Weighted cluster bounds for the pair-hopping model on the triangular lattice at n = 5/8

Spin-½ electrons move on an infinite two-dimensional lattice. The bond vectors, in the lattice basis, are (1,0), (0,1), (1,1). Each site has six bonds.

  H = Σ_bonds [−t T_ij − W P_ij],

with T_ij = Σ_σ (c†_iσ c_jσ + h.c.), n_i = n_i↑ + n_i↓ and P_ij = c†_i↑ c†_i↓ c_j↓ c_j↑ + h.c. Here t = 1 and W = −2. There are n = 5/8 electrons per site, and e is the ground-state energy per site. How well do clusters of 2 to 8 sites bound e from below?

Bounds are rounded outwards (lower ones down, upper ones up). Unless stated otherwise, gaps and percentages come from the printed numbers.

Single bonds. First write H as a sum of two-site operators h.
  3 per cell: h = −T_12 + 2 P_12. Its covalent and even ionic singlets form [[0, −2], [−2, 2]]. With N = 0 to 4 electrons the lowest levels are 0, −1, −2, −1 and 0.
A bond holds N = 5/4 on average, and the cheapest mixture has N = 1 and 2, with weights 3/4 and 1/4, so e ≥ 3 × [3/4 × (−1) + 1/4 × (−2)] = −3.7500.

Upper bounds come from trial states. Uncorrelated sites, filled at random, have energy 0. A Hartree–Fock state with no appreciable local spins and about equal densities on all sites gives e ≤ −1.6600. Separate strips holding 5/6 of the bonds, in matrix-product states of bond dimension 120, give e ≤ −1.6324. A gap is the distance from a lower bound to −1.6600, relative to the energy 1.6600 gained over the uncorrelated sites.

Anderson's clusters. Averaging a ground state over the lattice's symmetries keeps its energy and gives equivalent terms equal means. So if a cluster operator h has the same total coefficient, for each type of term, as one cell of H − μ Σ n_i, then e − 0.625μ = ⟨h⟩, which is at least the lowest level λ of h over all sectors of particle number and Sᶻ. Each bound has its own best μ, and a cluster's means refer to a mixture of the lowest states of h with the right density. The table gives the lower bound on e when each total is shared equally, and when the shares are optimized. Sites are named by position, so 10 is the site at (1,0).
row | sites | shape | bonds | largest sector | equal weights | optimized | gap | seconds
(a) | 00 01 11 | triangle | 3 | 9 | −2.9828 | −2.9828 | 80% | <0.1
(b) | 00 01 10 11 | two triangles | 5 | 36 | −2.7922 | −2.6701 | 61% | <0.1
(c) | 00 01 02 11 12 | three triangles | 7 | 100 | −2.6092 | −2.4828 | 50% | 0.1
(d) | 00 01 02 11 12 22 | four triangles | 9 | 400 | −2.4686 | −2.3820 | 43% | 0.2
(e) | 00 01 10 11 12 21 | four triangles | 9 | 400 | −2.5938 | −2.3661 | 43% | 0.4
(f) | 00 01 10 11 12 21 22 | six triangles | 12 | 1225 | −2.4617 | −2.2461 | 35% | 0.9
(g) | 00 01 02 10 11 12 21 22 | seven triangles | 14 | 4900 | −2.3597 | −2.1932 | 32% | 9
Optimized, (f) with 7 sites beats every equal-weight row.

Number the sites as listed, from 1. Row (b) has bonds 12 13 14 24 34. Its optimized weights, at μ = −0.92, round to
  h = −2.26(T_12 + T_13 + T_24 + T_34)/4 − 0.74 T_14 + 3.77(P_12 + P_13 + P_24 + P_34)/4 + 2.23 P_14 + 0.61(n_1 + n_4)/2 + 0.31(n_2 + n_3)/2.
With 0, 1, 2, … electrons the lowest levels are about 0.00, −1.31, −2.095, −2.091, −2.097, −1.75, −1.58, 0.79, 1.84. The proved minimum gives e ≥ −2.0968 − 0.92 × 0.625 = −2.6718. A separate certificate, not shown, has less rounded coefficients, and its own minimum over all particle numbers gives −2.6701.

Row (d) has bonds 12 14 23 24 25 35 45 46 56. Its optimized weights, at μ = −1.65, round to
  h = −1.56(T_12 + T_14 + T_23 + T_35 + T_46 + T_56)/6 − 1.44(T_24 + T_25 + T_45)/3 + 2.73(P_12 + P_14 + P_23 + P_35 + P_46 + P_56)/6 + 3.27(P_24 + P_25 + P_45)/3 + 0.39(n_1 + n_3 + n_6)/3 + 1.26(n_2 + n_4 + n_5)/3.
The levels are about 0.00, −0.82, −1.351, −1.28, −1.351, −1.25, −1.22, −0.98, −0.56, 0.09, 0.75, 2.32, 3.30. The proved minimum gives e ≥ −1.3512 − 1.65 × 0.625 ≥ −2.3825. A separate certificate with less rounded coefficients gives −2.3820.

Row (e) has bonds 12 13 14 24 25 34 36 45 46. Its optimized weights, at μ = −1.57, round to
  h = −0.63(T_12 + T_13)/2 − 0.5 T_14 − 0.85(T_24 + T_34)/2 − 0.3(T_25 + T_36)/2 − 0.72(T_45 + T_46)/2 + 1.07(P_12 + P_13)/2 + 1.28 P_14 + 2.1(P_24 + P_34)/2 + 0.64(P_25 + P_36)/2 + 0.91(P_45 + P_46)/2 + 0.32 n_1 + 0.41(n_2 + n_3)/2 + 0.63 n_4 + 0.21(n_5 + n_6)/2.
The levels are about 0.00, −0.82, −1.387, −1.33, −1.385, −1.30, −1.28, −1.06, −0.90, −0.38, 0.04, 1.90, 3.14. The proved minimum gives e ≥ −1.3868 − 1.57 × 0.625 ≥ −2.3681. A separate certificate with less rounded coefficients gives −2.3661.

Row (f) has bonds 12 13 14 24 25 34 36 45 46 47 57 67. In its certificate, at μ = −1.3, h is the sum over rows of the coefficient times the average of the operators.
operators | equal share | mean at equal shares (uncertified) | optimized coefficient, rounded
T_ij, total −3:
  T_12, T_13, T_25, T_36, T_57, T_67 | 1/2 | 0.39 | −0.87
  T_14, T_24, T_34, T_45, T_46, T_47 | 1/2 | 0.72 | −2.13
P_ij, total 6:
  P_12, P_13, P_25, P_36, P_57, P_67 | 1/2 | −0.29 | 1.68
  P_14, P_24, P_34, P_45, P_46, P_47 | 1/2 | 0.02 | 4.32
n_i, total 1.3:
  n_1, n_2, n_3, n_5, n_6, n_7 | 6/7 | 0.60 | 0.68
  n_4 | 1/7 | 0.78 | 0.62
The levels are about 0.00, −0.73, −1.33, −1.29, −1.435, −1.38, −1.438, −1.25, −1.21, −0.95, −0.82, −0.48, −0.19, 1.42, 2.60. The proved minimum gives e ≥ −1.4377 − 1.3 × 0.625 = −2.2502. A separate certificate with less rounded coefficients gives −2.2461. Equal weights let ⟨T_14⟩ exceed ⟨T_12⟩ by 0.33, and the optimum brings both to about 0.62.

Reweighting (f) gains 0.2156, or 27% of its gap at equal weights. By the unrounded bounds of separate runs, reweighting only P_ij gives 78% of that gain, only T_ij gives 38% and only n_i gives 4%. Reweighting all but P_ij gives 49%, all but T_ij gives 84% and all but n_i gives 78%.

The gap 0.5861 of (f) splits among the terms of H by the difference of their uncertified means:
term | coefficient per site | mean in the bound | in the best trial state | part of the gap
T_ij | −3 | 0.6207 | 0.6634 | −0.128
P_ij | 6 | −0.0640 | 0.0550 | 0.714

Result: −2.1932 ≤ e ≤ −1.6600, a gap of 32%. The lower bound comes from row (g), by a separate certificate that is not shown.